Four bosons in a box with a barrier, in one dimension

Four bosons (ħ = m = 1) move in the continuum between hard walls at x = ±2, in the potential v(x) = 2χ[0.75, 1.25], where χ is 1 on its interval and 0 elsewhere. They have the softened dipolar repulsion w(r) = 2/(r² + 1)^(3/2). E is the lowest level, and E′ the second level.

Bounds, including those on w, one-particle levels and Onsager's cost, are rounded outwards (lower ones down, upper ones up). Tabulated gaps and the percentage recovered come from the printed numbers.

The lowest one-particle levels are:
orbital | free wavenumber | energy to first order in v | certified at least
1 | (1/4)π | 0.308 + 0.250 | 0.451
2 | (1/2)π | 1.234 + 0.475 | 1.667
3 | (3/4)π | 2.776 + 0.250 | 3.096
Dropping w gives E ≥ 4 × 0.451 = 1.804, and w ≥ w(4) ≥ 0.028 for each of six pairs raises that to 1.972.

Onsager: w is positive definite, so the four particles with countercharges 0.9, 1.1, 0.9 and 0.9 at −1.25, −0.5, 0.25 and 1 have energy ≥ 0, self-terms included. In place of their repulsion, v gains 0.9w(|x + 1.25|) + 1.1w(|x + 0.5|) + 0.9w(|x − 0.25|) + 0.9w(|x − 1|), at a cost of ½(4 + 0.9² + 1.1² + 0.9² + 0.9²)w(0) + 2.79w(0.75) + 1.8w(1.5) + 0.81w(2.25) ≤ 11.220. The new levels give E ≥ 4 × 4.343 − 11.220 = 6.152, recovering 73% of w's effect (about 5.99).

A preliminary trial state gives E ≤ 7.8. Bazley's inequality w ≥ P[P(w + c)⁻¹P]⁻¹P − c holds for any projection P and shift c > 0. If P keeps the orbital products with energy under the cutoff 7.8 + 6c, all others stay at or above 7.8, and a finite matrix gives the bound. Projected singly, the pairs in the orbitals (1,1,1,1), even or odd under exchange, would trade means for harmonic means:
pair | number | ⟨w⟩ | 1/⟨1/(w + 0.2)⟩ − 0.2
(1,1) even | 6 | 1.197 | 0.866
First order is about 1.804 + 6 × 1.197 ≈ 8.986. The cutoff 9 keeps 14 states and gives 7.661. The best trial state's main configurations in the first eight orbitals have these uncertified weights.
orbitals | energy | in that matrix's lowest state | in the best trial state
(1,1,1,1) | 4 × 0.451 = 1.804 | 0.5900 | 0.5950
(1,1,1,3) | 3 × 0.451 + 3.096 = 4.449 | 0.2495 | 0.2352
(1,1,2,2) | 2 × 0.451 + 2 × 1.667 = 4.236 | 0.0818 | 0.0821
(1,1,1,2) | 3 × 0.451 + 1.667 = 3.020 | 0.0585 | 0.0621
(1,2,2,2) | 0.451 + 3 × 1.667 = 5.452 | 0.0073 | 0.0078
(2,2,2,2) | 4 × 1.667 = 6.668 | 0.0043 | 0.0048
(1,1,3,3) | 2 × 0.451 + 2 × 3.096 = 7.094 | 0.0022 | 0.0025
all others | – | 0.0064 | 0.0105

Rayleigh–Ritz gives upper bounds, and gaps are relative to w's effect, 5.99.
c | cutoff | states | lower | upper | gap | time
0.2 | 9 | 14 | 7.66 | 7.84 | 3.0% | 20 ms
1 | 13.8 | 35 | 7.783 | 7.801 | 0.30% | 30 ms
3 | 25.8 | 117 | 7.79761 | 7.79825 | 0.011% | 40 ms
7 | 49.8 | 419 | 7.79801 | 7.79814 | 0.0022% | 90 ms
15 | 97.8 | 1536 | 7.79801 | 7.79814 | 0.0022% | 1.3 s
At the fixed cutoff 49.8, c = 0.35 gives 7.79795, c = 3.5 gives 7.79800, c = 7 gives 7.79801 and c = 7.7 gives only the omitted states' 49.8 − 6 × 7.7 = 3.6. Altogether 7.79801 ≤ E ≤ 7.79814. Even without w, the enclosures of the orbital energies would leave a gap of 4.8×10⁻⁵.

The same method encloses the other states.
state | bound without w | main orbitals and weight | lower | upper | minus E
second level | 3.020 | (1,1,1,2), 49% | 9.24327 | 9.24340 | [1.44513, 1.44539]
third level | 4.236 | (1,1,2,2), 23% | 10.12054 | 10.12065 | [2.32240, 2.32264]

Other repulsions give:
w | E | E′ − E
0.2/(r² + 1)^(3/2) | [2.51150, 2.51156] | [1.23484, 1.23499]
0.5/(r² + 1)^(3/2) | [3.52519, 3.52526] | [1.25919, 1.25936]
1/(r² + 1)^(3/2) | [5.08957, 5.08967] | [1.29981, 1.30002]
3/(r² + 1)^(3/2) | [10.11966, 10.11982] | [1.63453, 1.63488]